Delsarte–Yudin bounds for 54 particles on a circle with the soft-core repulsion 1/(1 + (r/0.6)³)

N = 54 classical particles lie on the unit circle in ℝ², and r is the chord between two. The energy E sums 1/(1 + (r/0.6)³) over all 1431 pairs, and E₀ is its minimum. Particles may coincide.

Bounds are rounded outwards (lower ones down, upper ones up). Gaps and the slack on the trial come from the printed bounds, and shares of the slack are rounded so that they add up.

Write 1/(1 + (r/0.6)³) as f(t), with t = x·y = 1 − r²/2. For a pair at the angle θ put P_k(t) = cos kθ. By the addition theorem, each structure factor S_k = 1 + (1/27) Σ_pairs P_k(t) is a sum of squares. For h = Σ c_k P_k,
E = 1458 c₀ − 27 h(1) + Σ_pairs (f − h) + 27 Σ_(k≥1) c_k S_k,
so E₀ ≥ 1458 c₀ − 27 h(1) if h ≤ f and c₁, c₂, … ≥ 0. Numerically f = 0.242 + 0.358 P₁ + 0.223 P₂ + 0.123 P₃ + 0.0589 P₄ + 0.0223 P₅ + 0.00381 P₆ − 0.00404 P₇ − 0.00628 P₈ − 0.00595 P₉ + … The negative P₇ term rules out h = f.

Linear programs find h, and interval arithmetic proves h ≤ f. The dual optimum (uncertified) gives a particle w partners at each contact point t, and its first negative S_k shows the least degree worth trying next.
degree | t (w) with w ≥ 0.01 | f(t) | lower bound | next S_k ≤ −0.002 (k ≤ 54) | seconds
1 | −0.019 (53) | 0.069 | 98 | S₂ = −52 | 0.07
2 | −1 (17.9), 0.481 (35.1) | 0.026, 0.17 | 173 | S₃ = −52 | 0.04
3 | −0.71 (26.8), 0.69 (26.2) | 0.033, 0.307 | 240.8 | S₄ = −52 | 0.09
4 | −1 (10.8), −0.315 (21.5), 0.795 (20.8) | 0.026, 0.048, 0.451 | 288.4 | S₅ = −52 | 0.09
5 | −0.873 (17.5), −0.052 (17.1), 0.783 (14.9), 1 (3.5) | 0.029, 0.066, 0.43, 1 | 311.52 | S₆ = −39 | 0.05
7 | −0.994 (7.2), −0.696 (13.2), 0.007 (13.4), 0.709 (13.4), 1 (5.7) | 0.026, 0.033, 0.072, 0.327, 1 | 316.479 | S₁₀ = −5.2 | 0.06
10 | −1 (6.8), −0.707 (13.5), 0 (13.5), 0.707 (13.5), 1 (5.8) | 0.026, 0.033, 0.071, 0.325, 1 | 316.480 | – | 0.1

The best of 300 descents puts the particles on 8 sites, to within r = 0.02: 6 sites holding 7 and 2 sites holding 6. Between sites t runs from −0.999 to 0.754. Its S_k start 0.0039, 0.0054, 0.0052, 0.00094, 0.010, 0.19, 2.7, 49, 1.7. Its verified energy gives 316.480 ≤ E₀ ≤ 316.778. Random positions average 346.74, so the correlation energy (the amount that the upper bound saves) is 29.96. Relative to the correlation energy, the gap is 730% at degree 1, 480% at 2, 254% at 3, 95% at 4, 18% at 5, 1.0% at 7 and 0.99% at 10.

A short certificate is exactly
h = 0.235575 + 0.34557 P₁ + 0.2143 P₂ + 0.11746 P₃ + 0.05646 P₄ + 0.02272 P₅ + 0.00679 P₆ + 0.0011 P₇,
with h ≤ f proved on 31 subintervals. It has h(1) = 0.999975 against f(1) = 1, so E₀ ≥ 316.469. Its slack on the trial is 0.309. From unrounded values, the S_k supply 66.9% of that, including S₁ (11.8%), S₂ (10.2%), S₃ (5.3%), S₆ (11.3%) and S₇ (25.8%). The table shares out the rest, assigning the trial's pairs to the nearest local minimum of f − h.
t | P₁, P₂, P₃, P₄, P₅, P₆, P₇ | f | h | pairs | share of slack
−0.976 | −0.976, 0.905, −0.791, 0.639, −0.456, 0.251, −0.034 | 0.026758 | 0.026747 | 182 | 0.8%
−0.706 | −0.706, −0.003, 0.71, −1, 0.702, 0.009, −0.715 | 0.033136 | 0.033136 | 364 | 1.0%
0.008 | 0.008, −1, −0.024, 0.999, 0.04, −0.999, −0.056 | 0.071748 | 0.071744 | 364 | 6.2%
0.709 | 0.709, 0.005, −0.701, −1, −0.717, −0.016, 0.694 | 0.327272 | 0.327265 | 365 | 23.8%
1 | 1, 1, 1, 1, 1, 1, 1 | 1.000000 | 0.999975 | 156 | 1.3%

The same h gives E₀ ≥ 0.1177875N² − 0.4999875N for every N.
N | lower | trial's sites × occupancy | upper
52 | 292.498 | 7×6 + 2×5 | 293.452
53 | 304.365 | 5×7 + 3×6 | 304.770
54 | 316.469 | 6×7 + 2×6 | 316.778
55 | 328.807 | 1×8 + 5×7 + 2×6 | 329.422
56 | 341.382 | 1×8 + 6×7 + 1×6 | 341.821

Must particles come close? If all pairs have r ≥ r₀, h ≤ f is only needed there, and degree 54 gives E ≥ 316.624 for r₀ = 0.02 and E ≥ 318.57 for r₀ = 0.05. The last exceeds the upper bound, so every ground state has a pair with r < 0.05.